Bazley's projection for a perturbed oscillator in three dimensions

(a) A particle in three dimensions has H = −∇² + V with V = V₀ + P, V₀ = 4r² and P = 4/r⁴ (ħ²/2m = 1). E₀ is its lowest energy. Bound E₀ from below using only matrix elements of 1/P.
(b) As in (a), with P = 12/r⁴.

Bounds are rounded outwards (lower ones down, upper ones up). Gaps and percentages come from the rounded numbers as printed.

(a) The ground state has no node, so work among radial states. Here ∇²ψ = ψ″ + 2ψ′/r, with weight r².

With V₀ alone the levels are eₙ = 2(4n + 3), so E₀ ≥ 6. As P > 0, Cauchy–Schwarz gives P ≥ Σ|φᵢ⟩(M⁻¹)ᵢⱼ⟨φⱼ| over the first few eigenfunctions, with Mᵢⱼ = (φᵢ, φⱼ/P). This leaves all other levels unmoved. Here 1/P = r⁴/4. In units of ‖φ₀‖², integrals are averages over e^(−2r²), with ⟨rⁿ⁺²⟩/⟨rⁿ⟩ = (n + 3)/4.

Start with φ₀ = e^(−r²):
  M₀₀ = ⟨r⁴/4⟩ = 15/64
The lowest level moves to 6 + 64/15 = 154/15, which is under e₁ = 14 and so bounds E₀.

Add φ₁ = (1 − 4r²/3)e^(−r²), of energy 14 and squared norm 2/3:
  M₀₁ = ⟨r⁴/4 − r⁶/3⟩ = 15/64 − 35/64 = −5/16
  M₁₁ = ⟨r⁴/4 − 2r⁶/3 + 4r⁸/9⟩ = 15/64 − 35/32 + 105/64 = 25/32
On this span the operator is diag(e) + M⁻¹diag(‖φ‖²) = [[106/7, 256/105], [128/35, 554/35]]. Its characteristic equation 525E² − 16260E + 121156 = 0 has no root below 12.48, which is under e₂ = 22 and so bounds E₀.

Upper bound. Take ψ = (r² + 7r⁴)φ with φ = e^(−3r²/2). Averaging over the normalized φ², ⟨rⁿ⁺²⟩/⟨rⁿ⟩ = (n + 3)/6, so ⟨r²⟩ = 1/2, ⟨r⁴⟩ = 5/12, ⟨r⁶⟩ = 35/72, ⟨r⁸⟩ = 35/48 and ⟨r¹⁰⟩ = 385/288. Then
  norm = ⟨49r⁸ + 14r⁶ + r⁴⟩ = 1715/48 + 245/36 + 5/12 = 6185/144
  kinetic = ⟨441r¹⁰ − 1050r⁸ + 541r⁶ + 100r⁴ + 4r²⟩ = 18865/32 − 6125/8 + 18935/72 + 125/3 + 2 = 37601/288
  potential = ⟨196r¹⁰ + 56r⁸ + 4r⁶ + 196r⁴ + 56r² + 4⟩ = 18865/72 + 245/6 + 35/18 + 245/3 + 28 + 4 = 10043/24
and E₀ ≤ (37601/288 + 10043/24)/(6185/144) < 12.79.

So 12.48 ≤ E₀ ≤ 12.79, a gap of 4.7% of the shift that P causes (6.64). Numerically (uncertified) E₀ ≈ 12.640. On the same scale the lower bounds 6.00, 10.26 and 12.48 miss it by 100%, 36% and 2.4%, and the upper by 2.3%.

(b) With V₀ alone the levels are eₙ = 2(4n + 3), so E₀ ≥ 6. Here 1/P = r⁴/12.

Start with φ₀ = e^(−r²):
  M₀₀ = ⟨r⁴/12⟩ = 5/64
The lowest level moves to 6 + 64/5 = 94/5, but e₁ = 14 stays put and caps the bound.

Add φ₁ = (1 − 4r²/3)e^(−r²), of energy 14 and squared norm 2/3:
  M₀₁ = ⟨r⁴/12 − r⁶/9⟩ = 5/64 − 35/192 = −5/48
  M₁₁ = ⟨r⁴/12 − 2r⁶/9 + 4r⁸/27⟩ = 5/64 − 35/96 + 35/64 = 25/96
On this span the operator is diag(e) + M⁻¹diag(‖φ‖²) = [[234/7, 256/35], [384/35, 682/35]]. Its characteristic equation 175E² − 9260E + 99948 = 0 has no root below 15.1, which is under e₂ = 22 and so bounds E₀.

Upper bound. Take ψ = (r² + 31r⁴/4)φ with φ = e^(−9r²/8). Averaging over the normalized φ², ⟨rⁿ⁺²⟩/⟨rⁿ⟩ = 2(n + 3)/9, so ⟨r²⟩ = 2/3, ⟨r⁴⟩ = 20/27, ⟨r⁶⟩ = 280/243, ⟨r⁸⟩ = 560/243 and ⟨r¹⁰⟩ = 12320/2187. Then
  norm = ⟨961r⁸/16 + 31r⁶/2 + r⁴⟩ = 33635/243 + 4340/243 + 20/27 = 38155/243
  kinetic = ⟨77841r¹⁰/256 − 32085r⁸/32 + 12109r⁶/16 + 115r⁴ + 4r²⟩ = 369985/216 − 124775/54 + 423815/486 + 2300/27 + 8/3 = 704009/1944
  potential = ⟨961r¹⁰/4 + 62r⁸ + 4r⁶ + 2883r⁴/4 + 186r² + 12⟩ = 2959880/2187 + 34720/243 + 1120/243 + 4805/9 + 124 + 12 = 4747487/2187
and E₀ ≤ (704009/1944 + 4747487/2187)/(38155/243) < 16.14.

So 15.10 ≤ E₀ ≤ 16.14, a gap of 10% of the shift that P causes (9.94). Numerically (uncertified) E₀ ≈ 15.935. On the same scale the lower bounds 6.00, 14.00 and 15.10 miss it by 100%, 19% and 8.4%, and the upper by 2.1%.